Slowest relaxation of a stirred mixture of 3 species

N particles react by
2A ⇌ 2B, k = 18 forward, 2 back
2A ⇌ 2C, k = 4 forward, 1 back
A + B ⇌ A + C, k = 2 forward, 3 back
A + B ⇌ 2C, k = 4 forward, 3 back
A + C ⇌ 2C, k = 2 forward, 1 back
B + C ⇌ 2C, k = 4 forward, 6 back
at rates k·nn′/N, or k·n(n − 1)/N for like reactants. Bound the master equation's least nonzero decay rate Δ, over all compositions, as N → ∞.

All bounds are rounded outwards (lower ones down, upper ones up). The percentage width comes from the printed bounds.

Write dp/dt = −Hp/N. Detailed balance holds at A:B:C = 1:3:2, so H is similar to a sum of positive terms hᵢⱼ, one for each pair of particles. Two particles: H = [[44,0,0,−4,0,−2], [0,6,−3,0,0,−6], [0,−2,5,0,0,−2], [−36,0,0,4,0,0], [0,0,0,0,4,−12], [−8,−4,−2,0,−4,22]] on AA,AB,AC,BB,BC,CC. So a pair term has norm at most 47.939.

Upper bounds. The fractions obey a′ = −44a² − 4ab − 2ac + 4b² + 6c², b′ = 36a² − 6ab + 3ac − 4b² − 4bc + 9c², c′ = 8a² + 10ab − ac + 4bc − 15c². Near an equilibrium, linear observables are eigenfunctions up to an error of order 1/√N, so each nonzero eigenvalue x of the linearized dynamics is at least Δ. Its matrix is minus the Jacobian. For example, by composition A:B:C,
1:3:2 has [[104,−20,−22], [−60,38,−27], [−44,−18,49]]/6, x(6x² − 191x + 1376) = 0, so Δ ≤ 11.017.

Lower bounds. H² sums products of pair terms that coincide (≥ 0), share one particle (T) or are disjoint (R ≥ 0). If T + tR ≥ κH for n particles and some fixed t, averaging over the n-subsets of N particles gives T + tR(n − 3)/(N − 3) ≥ κH(N − 2)/(n − 2). For large N the left side is at most H², so Δ ≥ κ/(n − 2). For n = 3, κ is the least generalized eigenvalue away from the zero mode. On the class of connected states on which H acts:
AAA,AAB,AAC,ABB,ABC,ACC,BBB,BBC,BCC,CCC: H = [[132,0,0,−4,0,−2,0,0,0,0], [0,56,−6,0,0,−6,−12,0,−2,0], [0,−4,54,0,0,−2,0,−4,0,−6], [−108,0,0,16,−3,0,0,0,−6,0], [0,0,0,−4,15,−18,0,0,−2,−18], [−24,−8,−4,0,−6,32,0,0,0,−6], [0,−36,0,0,0,0,12,0,0,0], [0,0,−36,0,0,0,0,12,−12,0], [0,−8,0,−8,−2,0,0,−8,30,−36], [0,0,−8,0,−4,−4,0,0,−8,66]], T = [[11616,0,0,−400,16,−196,0,0,24,12], [0,1428,−594,0,12,−354,−240,24,−40,144], [0,−396,974,0,20,−90,48,−72,88,−312], [−10800,0,0,456,−60,198,0,0,−108,270], [576,48,120,−80,256,−420,0,0,72,−792], [−2352,−472,−180,88,−140,614,96,16,60,−330], [0,−720,216,0,0,216,96,0,0,0], [0,144,−648,0,0,72,0,96,−192,432], [864,−160,528,−144,72,180,0,−128,648,−2484], [96,128,−416,80,−176,−220,0,64,−552,3060]], κ = −6.338
That proves nothing.

Lower bounds on Δ as n grows. Knabe's version uses only the n-particle gap ε and the pair term's norm, and the other columns are κ/(n − 2):
n | largest matrix | gap ε of H ≥ | Knabe (ε − 47.939)/(n − 2) | t = 0 | t = 1 | t = 100 | seconds
3 | 10 | 4.107 | none | fails (≈ −6.3) | fails (≈ −6.3) | fails (≈ −6.3) | 0.02
4 | 15 | 9.78 | none | fails (≈ −3.6) | fails (≈ −1.8) | 10.32 | 0.02
5 | 21 | 17.95 | none | fails (≈ −1.9) | 1.09 | 10.82 | 0.02
7 | 36 | 41.48 | none | 0.0898 | 5.10 | 10.945 | 0.03
10 | 66 | 85.1 | 4.64 | 1.72 | 7.88 | 10.979 | 0.04
15 | 136 | 142.9 | 7.30 | 3.01 | 9.22 | 10.995 | 0.09
25 | 351 | 254.1 | 8.96 | 3.86 | 10.04 | 11.005 | 0.6

So 11.005 ≤ Δ ≤ 11.017, a width of 0.11% of the upper bound. A worst state (uncertified) at n = 25, t = 100 has mean composition 16:50:34%, against 17:50:33% for the best equilibrium above.